Torsional levels of 3-fluoropropionitrile

Let φ be the F–C–C–C dihedral angle of 3-fluoropropionitrile (SMILES N#CCCF). In cm⁻¹, on 2π-periodic functions,

H = −(d/dφ)F(d/dφ) + V, F = 1.47 + 0.35 cos φ + 0.25 cos 2φ + 0.09 cos 3φ,
V = 801 + 314 cos φ + 170 cos 2φ + 675 cos 3φ + 18 cos 4φ.

V was fitted to MP2/def2-TZVP energies along a relaxed scan (rms error 5 cm⁻¹), and F to the inverse reduced moment of inertia; the rounded numbers define H. Let E₀ < E₁ < … be the levels whose states are even in φ. Bound the ground level E₀ and the spacings above it, and find what they prove about the shape of 3-fluoropropionitrile. All claims are about this model, not about experiment.

Bounds, including derived ones, the tabulated min U and any figure marked "at least", are rounded outwards (lower ones down, upper ones up). Percentages come from the printed numbers.

Between 0° and 180°, V peaks at 0° (1978.0) and 120° (1225.1). The well at 65° has V = 169.102 and V″ = 6256.87, so its harmonic quantum is √(2·1.37538·6256.87) = 131.191 and its harmonic ground level 234.698. The well at 180° has V = 0.000 and V″ = 5421.00, so its harmonic quantum is √(2·1.28000·5421.00) = 117.804 and its harmonic ground level 58.902.

For any S(φ), Barta's inequality with exp S gives E₀ ≥ min U, where U = V − (FS′)′ − FS′². A cosine series S makes U a polynomial in cos φ, whose minimum is checked by Sturm's theorem.

S = −11.7 cos φ gives U ≈ 708.9 + 289.4 cos φ + 250.5 cos 2φ + 676.4 cos 3φ + 24.4 cos 4φ + 3.1 cos 5φ, with the minima 15.1 at 65° and 15.0 at 180°.

S = −18.74 cos φ + 6.683 cos 2φ gives a U with the minima 58.3308 at 71° and 58.1742 at 174°.

S = −18.8196 cos φ + 7.3926 cos 2φ + 0.321083 cos 3φ gives a U with the minima 58.24053 at 72°, 58.24032 at 170° and 58.24032 at 180°.

cosines in S | best min U found | distance to the upper bound 58.242990, relative to the zero-point energy 58.2 | time
1 | 14.9 | 74% | 80 ms
2 | 58.174 | 0.12% | 100 ms
3 | 58.2403 | 0.0046% | 200 ms
4 | 58.24286 | 0.00022% | 400 ms

Excited levels need another argument. Keep cos mφ for m ≤ M. Within the omitted waves H ≥ 1.21m², and only the first 4 of them couple back, so a finite matrix bounds every level from below. That floor passes E₁ only from m ≈ √(234.3/1.21) = 13.9. The upper ends are Ritz values, and the results after this table use M = 42. Rows that would repeat the one above are left out.

M | E₀ | E₁ | time
6 | [−153, 116] | [−85, 290] | 7 ms
12 | [−22, 63] | [47, 240] | 10 ms
18 | [57.97, 58.34] | [189, 235] | 10 ms
24 | [58.2423, 58.2436] | [234.2614, 234.2661] | 20 ms
30 | [58.242988, 58.242991] | [234.264684, 234.264689] | 20 ms
36 | [58.242989, 58.242990] | [234.264686, 234.264687] | 30 ms

In this table Barta's bound with 4 cosines is passed at M = 30. The lowest harmonic level, 58.902, is too high by at least 0.65.

With E₁ in [234.264686, 234.264687], the spacing E₁ − E₀ is 176.02 to 176.03. The same truncation works in the other sector, where the bounds are subtracted before rounding. Among sin mφ, the lowest level is 114.97 to 114.98 above E₀. E₀ is about 1166.9 below the lowest peak, at 120°.

Which levels belong to the well at 65°? A Ritz vector's residual, over the certified distance to the neighbouring levels, bounds the error in any probability (Davis–Kahan), here by 2×10⁻⁶. The weights from 0° to 120°, with its symmetric images, are:

level | energy | weight
E₀ | [58.242989, 58.242990] | ≤ 0.001
E₁ | [234.264686, 234.264687] | ≥ 0.999

So E₁ is the first of these levels to lie mostly in that range, and it is below the well's rim, 1225.1. That conformer of 3-fluoropropionitrile is 176.02 to 176.03 cm⁻¹ above the ground level. Against the well at 180°, the minima alone would say 169.10, and the harmonic levels 175.80.

Gaps and ratios use the printed bounds unless stated. Intermediate decimals and uncertified values are each rounded from full precision.